An electron and a repulsive charge in a hard sphere with a magnetic field

In atomic units and without spin, H = ½(p + A)² + 1/r, with A = 2(−y, x, 0), in the continuum ball r < 2, with ψ = 0 at its wall. Enclose E, the lowest level with L_z = 0 and even parity in z. Levels are counted within that sector.

Bounds are rounded outwards (lower ones and floors down, upper ones up). Gaps come from the printed numbers.

Split off U = 2(x² + y²), which is at least 0 in the ball. The rest, including 2L_z, separates, and local energies bound its first levels:
level | orbital | at least
1 | 1s | 2.363
2 | 3d | 4.961
3 | 2s | 6.433

Try f = (2 − r)Y(0, 0), where Y(ℓ, m) are normalized spherical harmonics with Condon–Shortley signs.
  (x² + y²)Y(0, 0) = r²[(2/3)Y(0, 0) − (2√5/15)Y(2, 0)], and ⟨r²⟩ = 8/7.
With ⟨½p²⟩ = 5/4 and ⟨1/r⟩ = 5/4, E ≤ 1.25 + 1.25 + 32/21 ≤ 4.024, and the variance is 2.664. Temple's bound E ≥ ⟨H⟩ − variance/(ρ − ⟨H⟩) needs a floor ρ under level 2 but above ⟨H⟩, and 4.961 is one.

To raise it, replace U by sU, so that every level rises with s. A floor ρ for one level then stays valid at larger s. There, each negative root of (H − ρ)v = μ(H − ρ)²v in a basis gives a floor ρ + 1/μ for one of the levels below (Lehmann). With 56 polynomials, and each s chosen beforehand from their Ritz values:
s | floor used | new floors, from level 1 | seconds, given the matrices
1 | 6.433 for level 3 | 3.703, 6.309 | 0.003
With ρ = 6.309 as the floor for level 2, the single function f gives E ≥ 4.0238 − 2.664/2.285 ≥ 2.8. Four orthogonal functions, each normalized, do better:
function | row of H | row of H² | coefficient
(2 − r)Y(0, 0) | 4.0238, 0.3465, −0.8230, 0 | 18.855, 2.442, −10.003, −2.875 | 10
(2 − r)(r − 1)Y(0, 0) | 0.3465, 8.7778, −0.8709, −0.6017 | 2.442, 102.015, −15.954, −18.132 | 1
r²(2 − r)Y(2, 0) | −0.8230, −0.8709, 7.1894, 2.1493 | −10.003, −15.954, 65.078, 73.664 | 5
r²(2 − r)(r − 7/5)Y(2, 0) | 0, −0.6017, 2.1493, 14.6835 | −2.875, −18.132, 73.664, 332.026 | −1
That mixture has ⟨H⟩ ≈ 501.2077/127 ≈ 3.9465, ⟨H²⟩ ≈ 2192.615/127 ≈ 17.265 and variance 1.69, so 3.23 ≤ E ≤ 3.95.

Lehmann's lower bound is Temple's for the best mixture. Here it and Ritz's upper bound use polynomials in r, x, y and z that vanish at the wall, and Δ ≈ 2.61 is the distance to level 2.
degree | functions | Lehmann from 4.961 | Lehmann from 6.309 | Ritz | gap/Δ | seconds, given the matrices
1 | 1 | 1.1 | 2.8 | 4.1 | 0.50 | 0.003
2 | 2 | 1.1 | 2.8 | 4.0 | 0.46 | 0.003
3 | 4 | 3.29 | 3.58 | 3.75 | 0.065 | 0.003
4 | 6 | 3.635 | 3.685 | 3.713 | 0.011 | 0.003
5 | 9 | 3.669 | 3.6961 | 3.7056 | 0.0036 | 0.003
7 | 16 | 3.70227 | 3.70310 | 3.70327 | 6.5e-5 | 0.003
9 | 25 | 3.7032235 | 3.7032286 | 3.7032322 | 1.4e-6 | 0.003
11 | 36 | 3.703231879 | 3.703231897 | 3.703231914 | 6.5e-9 | 0.004

The best function has ⟨x² + y²⟩ ≈ 0.519 (f has 0.762), and its largest weights are 0.93176 on Y(0, 0), 0.06712 on Y(2, 0), 0.00111 on Y(4, 0) and 8.1e-6 on Y(6, 0) (uncertified).

Scaling the applied field:
factor | steps in s | level 2's floor before | after | lower | upper
0.1 | 0 | 4.961 | 4.961 | 2.38117 | 2.38118
0.3 | 0 | 4.961 | 4.961 | 2.51716 | 2.51717
0.7 | 1 | 4.961 | 5.712 | 3.10831 | 3.10832
1 | 1 | 4.961 | 6.309 | 3.70323 | 3.70324
1.3 | 2 | 4.961 | 6.929 | 4.33635 | 4.33636